Five quantum particles joined as a tree with three leaves: bounds from springs

Five distinguishable particles of mass 1, except that number 5 has mass 2, move in the two-dimensional continuum at zero total momentum. They are bonded along 15, 24, 34, 45, and H = Σpᵢ²/2mᵢ + Σ_bonds v(r), with ħ = 1. Bound the ground-state energy E for v = −1/r and v = r.

Bounds are rounded outwards (lower ones down, upper ones up), and the constants in their formulas in the safe direction. Percentages come from the printed numbers.

If the kinetic energy is at least Σap², with each p conjugate to its bond, then E is at least the sum of the lowest levels e(a) of ap² + v. The naive split divides each particle's 1/2m equally among its bonds. Any springs kr²/2 on the bonds give a split that wastes nothing: if their ground state has ⟨r²⟩ = D on a bond, then a = kD²/2 and p = Σₗ⟨rₗ·r⟩pₗ/⟨r²⟩ (optimized Hall–Post). In the tables D, a and e are rounded down in turn, and sums count each bond of a row. For k = 1 the normal modes' z = ω² solve (z − 1)(z³ − 6z² + 9z − 3) = 0, and are 0.468, 1, 1.65, 3.88, so Σω = ΣD ≈ 4.94.
bonds | naive a | D | a
15 | 1/2 + 1/8 = 5/8 | 1.202614 | 0.723140
24, 34 | 1/2 + 1/6 = 2/3 | 1.325776 | 0.878841
45 | 1/6 + 1/8 = 7/24 | 1.085063 | 0.588680

For v = −1/r, scaling gives e(a) = −1/a. The best springs obey k ∝ 1/D^(3/2), solved by iteration (0.04 s) and rounded.
bond | naive e | e at k = 1 | tuned k | D | a | e
15 | −1.6000 | −1.3829 | 0.7 | 1.4329 | 0.7186 | −1.3916
24 (×2) | −1.5000 | −1.1379 | 0.43 | 1.9840 | 0.8462 | −1.1818
45 | −3.4286 | −1.6988 | 1 | 1.1284 | 0.6366 | −1.5709
Summing over bonds gives E ≥ −8.0286 (naive), −5.3575 (k = 1) and −5.3261 (tuned k). Parabolas α + 0.481 kr²/2 that touch v lie above it, so envelope theory gives Σα + Σω ≤ −3.9929 + 3.8379 × √0.481, and E ≤ −1.3311. A Gaussian with variances sD has ⟨H⟩ ≤ 0.95946/s − 4.0063/√s, so E ≤ −4.1821 at s = 0.229. Write it as exp(−ρ²/4s). Any function of this hyperradius ρ sees at most −0.47973∇² − 10.229/ρ in 8 dimensions, the operator that reproduces those terms, so E ≤ −4.4511. On a tree, a product of two-body ground states has no cross terms, so E ≤ 2 e(3/4) + 2 e(1) ≤ −4.6666. A sum of 50 Gaussians reaches −5.1637 (7.0 s).
Thus −5.3261 ≤ E ≤ −5.1637. Relative to the best upper bound, the three splits fall short by 55%, 3.8% and 3.1%, and the envelope misses by 74%. Tuning the springs closes 16% of the gap left at k = 1.

For v = r, scaling gives e(a) ≥ 1.73721 a^(1/3). The best springs obey k ∝ 1/√D, solved by iteration (0.04 s) and rounded.
bond | naive e | e at k = 1 | tuned k | D | a | e
15 | 1.4852 | 1.55928 | 0.94 | 1.239710 | 0.722334 | 1.55870
24 (×2) | 1.5175 | 1.66400 | 0.88 | 1.409769 | 0.874477 | 1.66125
45 | 1.1520 | 1.45594 | 1 | 1.092107 | 0.596348 | 1.46224
Summing over bonds gives E ≥ 5.6722 (naive), 6.34322 (k = 1) and 6.34344 (tuned k). Parabolas α + 0.943 kr²/2 that touch v lie above it, so envelope theory gives Σα + Σω ≤ 2.2994 + 4.7387 × √0.943, and E ≤ 6.9011. A Gaussian with variances sD has ⟨H⟩ ≤ 1.1847/s + 5.6815 √s, so E ≤ 6.3672 at s = 0.558. Functions of its hyperradius see at most −0.59235∇² + 2.0724 ρ in 8 dimensions, so E ≤ 6.3591. On a tree, a product of two-body ground states has no cross terms, so E ≤ 2 e(3/4) + 2 e(1) ≤ 6.6312, as e(1) ≤ 1.73722. A sum of 50 Gaussians reaches 6.3460 (2.1 s).
Thus 6.34344 ≤ E ≤ 6.3460. Relative to the best upper bound, the three splits fall short by 11%, 0.044% and 0.040%, and the envelope misses by 8.7%. Tuning the springs closes 8% of the gap left at k = 1.